Band bottom of a rectangular array of antidots with plane group p2mm

A particle in the infinite continuum has H = −∇²/(4π²) + V. The cell is spanned by perpendicular vectors of lengths 1 and 1.25. With centres in fractional coordinates, V = 0.2 in a disc of radius 0.31 centred at (0, 1/2); and V = 0 elsewhere. Bound its least energy E₀.

Bounds are rounded outwards (lower ones down, upper ones up), and each term in a sum's upper bound is rounded up. Percentage widths come from the printed numbers.

The discs fill f = π×0.31²/1.25 ≈ 0.241526 of the cell. So ⟨V⟩ ≈ 0.048305, its variance is σ² ≈ 0.007328, and 0 ≤ E₀ ≤ 0.04831. Wave vectors are listed in the reciprocal basis, so exp(2πi G·r) is periodic for integers G = (h, j), and |G|² = h² + 0.64j². The ground state is periodic, and every wave but the constant has kinetic energy t = |G|² ≥ 0.64. Temple's bound is ⟨V⟩ − σ²/(0.64 − ⟨V⟩) ≥ 0.0359. Capping all those t at 0.64 lowers H to 0.64 + V minus 0.64 times the projector on the constant. So E is a lower bound if 0.64 + V − E is positive, with harmonic mean at least 0.64. At E = 0.03857 that mean is 1/(0.241526/0.80143 + 0.758474/0.60143) ≈ 0.640006.

The Fourier coefficients are V(G) = V f F S, where F = 2J₁(x)/x at x = 2π|G| × radius, and S is the mean of exp(−2πi G·r) over the centres. Let w sum |V(G)|² over a set of equivalent G, so that by Parseval the w total σ². Off the constant, H ≥ t, so by the Schur complement any E below 0.64 with Σ w/(t − E) ≤ ⟨V⟩ − E is a lower bound. Try E = 0.04122, with F and w calculated from unrounded values:

G | count | t | x | F | S | w | w/(t − 0.04122) ≤
(0, 1) | 2 | 0.64 | 1.56 | 0.726 | −1 | 0.0024576 | 0.004105
(1, 0) | 2 | 1 | 1.95 | 0.595 | 1 | 0.0016526 | 0.001724
(1, 1) | 4 | 1.64 | 2.49 | 0.400 | −1 | 0.001491 | 0.000933
(0, 2) | 2 | 2.56 | 3.12 | 0.189 | 1 | 0.000167 | 0.000067
(1, 2) | 4 | 3.56 | 3.68 | 0.035 | 1 | 1.14×10⁻⁵ | 0.000004
(2, 0) | 2 | 4 | 3.90 | −0.013 | 1 | 8.00×10⁻⁷ | 0.000001
(2, 1) | 4 | 4.64 | 4.20 | −0.065 | −1 | 3.99×10⁻⁵ | 0.000009
(0, 3) | 2 | 5.76 | 4.67 | −0.117 | −1 | 6.40×10⁻⁵ | 0.000012

The remaining 0.001444, or 20% of σ², has t ≥ 6.56 and adds at most 0.000222. The total, 0.007077, is under ⟨V⟩ − E ≥ 0.007085, so E₀ ≥ 0.04122, which beats 0.03857.

Now keep all waves below t = Λ, and write [g] for a function's matrix in them. Schur's bound subtracts ([V²] − [V]²)/(Λ − E) from [V]. Capping the kinetic energy at Λ replaces [V] by [1/(Λ + V − E)]⁻¹ − Λ + E, since a positive g is at least [1/g]⁻¹. Either way, E is a lower bound if t plus that matrix has no eigenvalue below E.

waves | Λ | Ritz (upper) | Schur | capped | width/(⟨V⟩ − E₀) | time
1 | 0.640 | 0.0484 | 0.0361 | 0.0385 | 165% | 3 ms
9 | 2.56 | 0.04245 | 0.04184 | 0.04187 | 9.6% | 4 ms
23 | 6.56 | 0.04238 | 0.04218 | 0.04218 | 3.3% | 5 ms
71 | 18.6 | 0.042307 | 0.042270 | 0.042270 | 0.62% | 12 ms
199 | 51.6 | 0.0422961 | 0.0422883 | 0.0422883 | 0.13% | 59 ms
603 | 153 | 0.0422939 | 0.0422923 | 0.0422923 | 0.027% | 0.7 s

So 0.0422923 ≤ E₀ ≤ 0.0422939. From 71 waves on, the width falls about as Λ^−1.5. The Ritz state has kinetic energy 0.0055, and 18% of its weight in the discs, which fill 24%.

Second-order perturbation theory has Σw/t ≈ 0.003840 + 0.001653 + 0.000909 + 0.000065 + 0.000003 + 2×10⁻⁷ + 0.000009 + 0.000011, plus at most 0.000221. Its energy, in [0.04159, 0.04182], is provably too low.

At other strengths:

V scaled by | ⟨V⟩ | capped, one wave | E₀ from 199 waves
−1 | −0.04831 | −0.06163 | [−0.055476, −0.055465]
0.25 | 0.01208 | 0.01138 | [0.011673, 0.011674]
1 | 0.04831 | 0.03857 | [0.0422883, 0.0422961]
4 | 0.19322 | 0.09171 | [0.119828, 0.119915]